Bounding an observable with 2-RDM conditions: two N–O π bonds and two lone pairs of the cation [NH3+]N=O with its N1–N2 bond stretched to 4.00 Å

The cation H₃N₂O⁺ (SMILES [NH3+]N=O, with its heavy atoms numbered from the left), with its N1–N2 bond stretched from 1.68 to 4.00 Å. Its heavy atoms lie in the xy plane. Bond lengths in Å: N2–O 1.12. We keep 8 electrons in 6 atom-centred combinations of RHF/cc-pVDZ orbitals, and freeze the other 16. They are 1 = sp(O), 2 = p(N2), 3 = p(O), 4 = pz(N2), 5 = pz(O), 6 = sp(N1).

H = Σ h_pq E_pq + ½ Σ (pq|rs)(E_pq E_rs − δ_qr E_ps), where E_pq = a_p†a_q + b_p†b_q, and a and b annihilate up and down electrons. Our bounds are for this finite model, defined by these rounded integrals, with h_pq = h_qp, (pq|rs) = (qp|rs) = (rs|pq) and all others zero. All energies are in millihartree.
h11 = −4920, h22 = −3371, h33 = −4617, h44 = −3365, h55 = −4614, h66 = −2047, h12 = −2, h13 = 12, h16 = −1, h23 = −177, h26 = −5, h36 = −3, h45 = −176
(11|11) = 932, (11|22) = 355, (11|33) = 786, (11|44) = 355, (11|55) = 786, (11|66) = 120, (22|22) = 775, (22|33) = 417, (22|44) = 695, (22|55) = 408, (22|66) = 147, (33|33) = 857, (33|44) = 408, (33|55) = 770, (33|66) = 126, (44|44) = 775, (44|55) = 417, (44|66) = 143, (55|55) = 857, (55|66) = 124, (66|66) = 701
(12|12) = 3, (13|13) = 122, (14|14) = 3, (15|15) = 122, (23|23) = 6, (24|24) = 40, (25|25) = 1, (34|34) = 1, (35|35) = 43, (45|45) = 6
(11|23) = −17, (11|26) = 1, (11|36) = 1, (11|45) = −17, (22|26) = 4, (22|45) = −1, (33|23) = −4, (33|26) = 1, (33|36) = 1, (33|45) = −4, (44|23) = −1, (44|26) = 4, (44|45) = −1, (55|23) = −4, (55|26) = 1, (55|36) = 1, (55|45) = −4, (66|12) = 1, (66|13) = −6, (66|36) = −2
(12|13) = −12, (14|15) = −12, (23|45) = 4, (24|35) = 5, (25|34) = 1

We want two-sided bounds on A = E41², twice the amplitude for moving a pair from sp(O) to pz(N2), in the lowest singlet. Which conditions matter for it? The variational 2-RDM (two-electron reduced density matrix) lower bound, or bootstrap, is a semidefinite program. Its unknowns are the one- and two-body moments (expectation values), and it minimizes ⟨H⟩ under conditions that the true state meets. The moments that it finds, the minimizer, need not be those of any state. They can be taken real, and averaged over spin rotations and the changes of orbitals' signs that leave H unchanged. We start with the sum rules ⟨N⟩ = 8, ⟨E_pq N⟩ = 8⟨E_pq⟩ and ⟨S²⟩ = 0, and with ⟨O†O⟩ ≥ 0 for every O that removes two electrons (the P condition), adds two (Q) or moves one (G). To bound A, we minimize ⟨A⟩ or ⟨−A⟩ instead, with the ceiling ⟨H⟩ ≤ −19967.46, which is just above the energy of the trial state. At each step we try further conditions, going on to larger ones, up to a limit, if none gains much. We shortlist them by their results, and from that list keep the cheapest that narrows the range at least three quarters as much as the best. Tables also give the gain in the energy bound.

For orbital 1, say, α1 = a1†a1, β1 = b1†b1, α1′ = 1 − α1, n1 = E11, m1 = 2 − n1, q1 = n1 − 1, S1 is its spin, and z1 and s1 project on zero and single occupation. A configuration lists the number of electrons in each orbital. We compare with a trial state, here the lowest singlet eigenvector, at −19967.462. Its main configurations, with their weights rounded down, are 211112 32.6%, 202112 23.3%, 211022 23.1%, 202022 5.5%, 202202 5.0%, 220022 4.9%. Numbers are computed in floating point unless they are called proved. Proved bounds are rounded outwards. Unproved energies and gains can be off by 1 in their last digit, as we round them so that they add up. Working uses the printed numbers, an expectation value given without working uses the unrounded moments, and a 0 may be a small number rounded.

The trial state has ⟨A⟩ = −0.0261. Adding λA to H, made Hermitian, would change its energy by λ⟨A⟩ − ½χλ² to second order, with χ = 0.332 per hartree. So actual states with a small extra energy g can shift ⟨A⟩ by about √(2χg). P, Q and G bound the energy by −19972.174, which is g = 4.714 below the ceiling, and that suggests a range of ±0.0559. Diagonalizing H + λA for all λ shows that actual singlet states within that g shift it by −0.0564 and +0.0564 at most.

Step 1. The range is −0.0925 to 0.0352, a width of 0.1277. We always look at the end that is further from the trial state's value. Here that is the lower end, the minimizer of ⟨A⟩. We show a few of the moments, rounded, in units of 10⁻⁴. We mostly pick ones that differ a lot from the trial state's, or that A or a test below depends on.
moment | meaning | trial state | minimizer
m1 | holes in sp(O) | 28 | 143
z1 | sp(O) empty | 14 | 71
q3q4 | excess electrons in p(O) times excess electrons in pz(N2) | 433 | 584
E54 | an electron from pz(N2) to pz(O) | 8852 | 8736
E41² | a pair from sp(O) to pz(N2) | −261 | −925
E51² | a pair from sp(O) to pz(O) | −141 | −384
E41E51 | electrons from sp(O) to pz(N2) and from sp(O) to pz(O) | 282 | 852
Against the trial state, the minimizer changes the terms of H that move no electrons by −3.94. Among the others, it saves most on moving a pair from sp(O) to pz(O) (−2.96), then two electrons from sp(O) to pz(N2) and pz(O) (−1.37).

In the first two steps we search separately for broken equations ⟨[H, E_pq]⟩ = 0, and may reserve a numbered test for one of them, even if other kinds of test promise more. To find the other numbered tests, we scan thousands of simple inequalities at the minimizer, and pick a few that it breaks, favouring short ones with a large estimated gain.

(1) An eigenstate's energy doesn't change to first order when pz(O) is rotated into pz(N2), so ⟨[H, E45]⟩ = 0. We write out the commutator's largest terms, with the moments as plain numbers, and add the others last.
⟨[H, E45]⟩ = ⟨815 E54 − 428 E54n5 − 346 E54m4 − 362 E54q3 + 287 E54q2 − 205.5 q5 + 205.5 q4 + …⟩ = 815(0.8736) − 428(0.5964) − 346(0.5965) − 362(0.2487) + 287(−0.2472) − 205.5(0.2764) + 205.5(−0.2641) + 9.24 ≈ −12.47, which is impossible.

Erdahl's T1 condition is ⟨O†O + OO†⟩ ≥ 0 for any sum O of products of three annihilators. The three-body terms cancel.
(2) This tests the amplitude for moving two electrons from sp(O) to pz(N2) and pz(O) with the T1 operators u = a4b4a5, v = a4a5b5 and w = a1b1a4, writing (u,v) for ⟨u†v + vu†⟩.
(u,u) = ⟨α4β4α5 + α4′β4′α5′⟩ = ⟨1 − α4 − β4 − α5 + α4β4 + α4α5 + β4α5⟩ = 52
(v,v) = ⟨α4α5β5 + α4′α5′β5′⟩ = ⟨1 − α4 − α5 − β5 + α4α5 + α4β5 + α5β5⟩ = 59
(w,w) = ⟨α1β1α4 + α1′β1′α4′⟩ = ⟨α4 + α1′β1′ − α1′α4 − β1′α4⟩ = 3627
(u,v) = ⟨b5†b4 − b5†b4α4 − b5†b4α5⟩ = 1
(u,w) = ⟨−a5†b4†b1a1⟩ = −426
(v,w) = ⟨a5†b5†b1a1⟩ = −192
For O = 7u + 3v + w, (O,O) = 49(52) + 9(59) + 3627 + 42(1) + 14(−426) + 6(−192) = −368, which is impossible. The trial state gives 1996.

T2 is like T1, but for products of a creator followed by two annihilators.
(3) This tests the amplitude for moving an electron from p(N2) to p(O) with the T2 operators u = b3†a4a5, v = b2†a4a5 and w = b3†a2a3.
(u,u) = ⟨β3′α4α5 + β3α4′α5′⟩ = ⟨β3 − β3α4 − β3α5 + α4α5⟩ = 6290 − 2730 − 3629 + 68 = −1, which is already impossible
(v,v) = ⟨β2′α4α5 + β2α4′α5′⟩ = ⟨β2 − β2α4 − β2α5 + α4α5⟩ = 3724 − 967 − 2774 + 68 = 51
(w,w) = ⟨α2α3β3′ + α2′α3′β3⟩ = ⟨β3 + α2α3 − α2β3 − α3β3⟩ = 6290 + 20 − 2976 − 3316 = 18
(u,v) = ⟨b3†b2 − b3†b2α4 − b3†b2α5⟩ = 4372 − 1504 − 2888 = −20
(u,w) = ⟨a4†a5†a3a2⟩ = −7
(v,w) = 0
For O = 3u + v + w, (O,O) = 9(−1) + 51 + 18 + 6(−20) + 6(−7) + 2(0) = −102, which is impossible. The trial state gives 13.4.

T2′ extends T2 by letting each of its two squares add its own single annihilators, on any of the same orbitals, to O. Braces limit O to some orbitals. Three sets in braces give the orbitals for each of O's three factors. Doublet or quartet limits O to that spin. We can ask that a few orbitals have a positive reduced density matrix, with only the electron numbers and spins that the other orbitals can complete. Its higher moments are new unknowns, shared with any other condition on those orbitals. The Brillouin conditions are ⟨[H, E_pq]⟩ = 0, which holds in any eigenstate.
A condition's cost is its number of Lagrange multipliers: one for an equation or inequality, and r(r + 1)/2 for each spin block with r rows, which makes 2034 for P, Q and G.
To search for good orbitals for a type of condition, we estimate the gains of many choices for the end that we look at, solve with up to three of the most promising, and list the best for that end. Other candidates may just take the orbitals of a numbered test. In all we solve with 27 conditions, and list 10. From a long list like this one we also drop some at random, but never the best of all for that end.
condition | cost | energy gain | least ⟨A⟩ | greatest ⟨A⟩ | width
(1) alone | 1 | 0.000 | −0.0919 | 0.0352 | 0.1271
(3) alone | 1 | 0.014 | −0.0923 | 0.0351 | 0.1274
(2) with any coefficients | 6 | 0.000 | −0.0924 | 0.0352 | 0.1276
Brillouin conditions | 15 | 0.000 | −0.0916 | 0.0352 | 0.1268
T2′ on {1,4} | 81 | 0.000 | −0.0925 | 0.0352 | 0.1277
density matrix of {1,4,5} | 91 | 0.007 | −0.0919 | 0.0350 | 0.1269
T2 on {2,3}†{2,4}{3,5} | 172 | 0.069 | −0.0920 | 0.0347 | 0.1267
T1 on {2,3,4,5} | 220 | 0.361 | −0.0917 | 0.0318 | 0.1235
quartet T2 on {2,3,4,5} | 300 | 0.742 | −0.0871 | 0.0293 | 0.1164
T2′ on {2,4,5}†{2,3}{3,4} | 480 | 0.432 | −0.0901 | 0.0323 | 0.1224
The Brillouin conditions close 0% of the energy gap, and 1% of the range. We keep quartet T2 on {2,3,4,5}.

Step 2. We look at the lower end, the minimizer of ⟨A⟩. The unit is now 10⁻⁵.
moment | meaning | trial state | minimizer
m1 | holes in sp(O) | 284 | 1297
z1 | sp(O) empty | 142 | 646
S1·S4 | spin correlation of sp(O) and pz(N2) | 0 | −25
E41² | a pair from sp(O) to pz(N2) | −2610 | −8713
E51² | a pair from sp(O) to pz(O) | −1411 | −3677

(4) X = β1′ + α4 − α1′ takes integer values, so X(X − 1) ≥ 0.
⟨½X(X − 1)⟩ = ⟨α1′ − α1′β1′ − α1′α4 + β1′α4⟩ = 649 − 646 − 557 + 541 = −13, which is impossible. The trial state gives 0.

(5) W = S1·S4 − 2 S1·S3 vanishes unless sp(O) has an unpaired electron. If only orbital 4 has one too, W ≥ −¾, and if only 3 has, W ≥ −½. If both have, W is −¼ in the quartet and ¼ ± ½√7 in the doublets. So, rounding down, W ≥ −(9/8) s1.
⟨(9/8) s1 + S1·S4 − 2 S1·S3⟩ = (9/8)(5) + (−25) − 2(11) ≈ −41, which is impossible. The trial state gives 0.

We solve with 18 conditions, and list 10.
condition | cost | energy gain | least ⟨A⟩ | greatest ⟨A⟩ | width
(4) alone | 1 | 0.006 | −0.0870 | 0.0292 | 0.1162
(5) alone | 1 | 0.009 | −0.0869 | 0.0292 | 0.1161
Brillouin conditions | 15 | 0.007 | −0.0863 | 0.0292 | 0.1155
(4) for every choice of orbitals | 30 | 0.009 | −0.0869 | 0.0292 | 0.1161
T2′ on {1,3} | 81 | 0.006 | −0.0869 | 0.0293 | 0.1162
T2′ on {1}†{1,3}{1,4} | 97 | 0.008 | −0.0869 | 0.0292 | 0.1161
T1 on {1,3,4,5} | 220 | 0.000 | −0.0871 | 0.0293 | 0.1164
density matrices of {2,3,4}, {2,4,5} and {3,4,5} | 273 | 3.261 | −0.0565 | −0.0075 | 0.0490
quartet T2 on {1,2,3,4} | 300 | 0.015 | −0.0869 | 0.0292 | 0.1161
T2′ on {2,4}†{2,4,5}{2,4,5} | 321 | 0.428 | −0.0850 | 0.0253 | 0.1103
We keep the density matrices of {2,3,4}, {2,4,5} and {3,4,5}.

Step 3. We look at the lower end, the minimizer of ⟨A⟩.
moment | meaning | trial state | minimizer
m1 | holes in sp(O) | 284 | 702
m6 | holes in sp(N1) | 79 | 398
z1 | sp(O) empty | 142 | 350
E41² | a pair from sp(O) to pz(N2) | −2610 | −5655
E51² | a pair from sp(O) to pz(O) | −1411 | −2596

(6) This tests the amplitude for moving an electron from p(N2) to p(O) with the T2 operators u = b1†a1b2 and v = b1†a1b3.
(u,u) = ⟨α1β1′β2 + α1′β1β2′⟩ = ⟨α1′ − α1′β1′ − α1′β2 + β1′β2⟩ = 351 − 350 − 114 + 113 = 0
(v,v) = ⟨α1β1′β3 + α1′β1β3′⟩ = ⟨α1′ − α1′β1′ − α1′β3 + β1′β3⟩ = 351 − 350 − 351 + 351 = 1
(u,v) = ⟨−b3†b2α1′ + b3†b2β1′⟩ = −3 + 7 = 4
For O = u − v, (O,O) = 0 + 1 − 2(4) = −7, which is impossible. The trial state gives 0.

We solve with 23 conditions, and list 10.
condition | cost | energy gain | least ⟨A⟩ | greatest ⟨A⟩ | width
Brillouin conditions | 15 | 0.095 | −0.0543 | −0.0086 | 0.0457
(6) for every choice of orbitals | 60 | 0.005 | −0.0565 | −0.0077 | 0.0488
T2′ on {1,4} | 81 | 0.001 | −0.0565 | −0.0075 | 0.0490
quartet T2 on {2,3,4,6} | 300 | 0.008 | −0.0564 | −0.0076 | 0.0488
density matrices of {1,2,3}, {1,2,6}, {1,4,5} and {2,3,6} | 364 | 0.139 | −0.0533 | −0.0091 | 0.0442
T2 on {1,2,3} | 423 | 0.001 | −0.0565 | −0.0075 | 0.0490
density matrices of {1,2,3,4} and {1,2,3,5} | 1014 | 0.594 | −0.0349 | −0.0173 | 0.0176
T2′ on {1,2,3,6}†{1,2,3}{1,2,3} | 1068 | 0.005 | −0.0564 | −0.0075 | 0.0489
all of T1 | 2695 | 0.099 | −0.0546 | −0.0090 | 0.0456
quartet T2 on {1,2,3,4,5}†{1,3,4,5,6}{2,3,4,5,6} | 2850 | 0.091 | −0.0540 | −0.0087 | 0.0453
We keep the density matrices of {1,2,3,4} and {1,2,3,5}.

For comparison, we add whole conditions to P, Q and G in place of ours.
condition | cost | energy gap | width | width with the Brillouin conditions too
all of T1 | 2695 | 3.972 | 0.1153 | 0.1145
all of T2′ | 30201 | 1.537 | 0.0646 | 0.0644

For the conditions that we kept, the Lagrange multipliers write A and −A as constants plus terms with nonnegative expectation values (sum-of-squares certificates, too long to print). Rounding them and the trial state, checking in exact arithmetic and rounding the result outwards proves −0.0350 ≤ ⟨A⟩ ≤ −0.0172.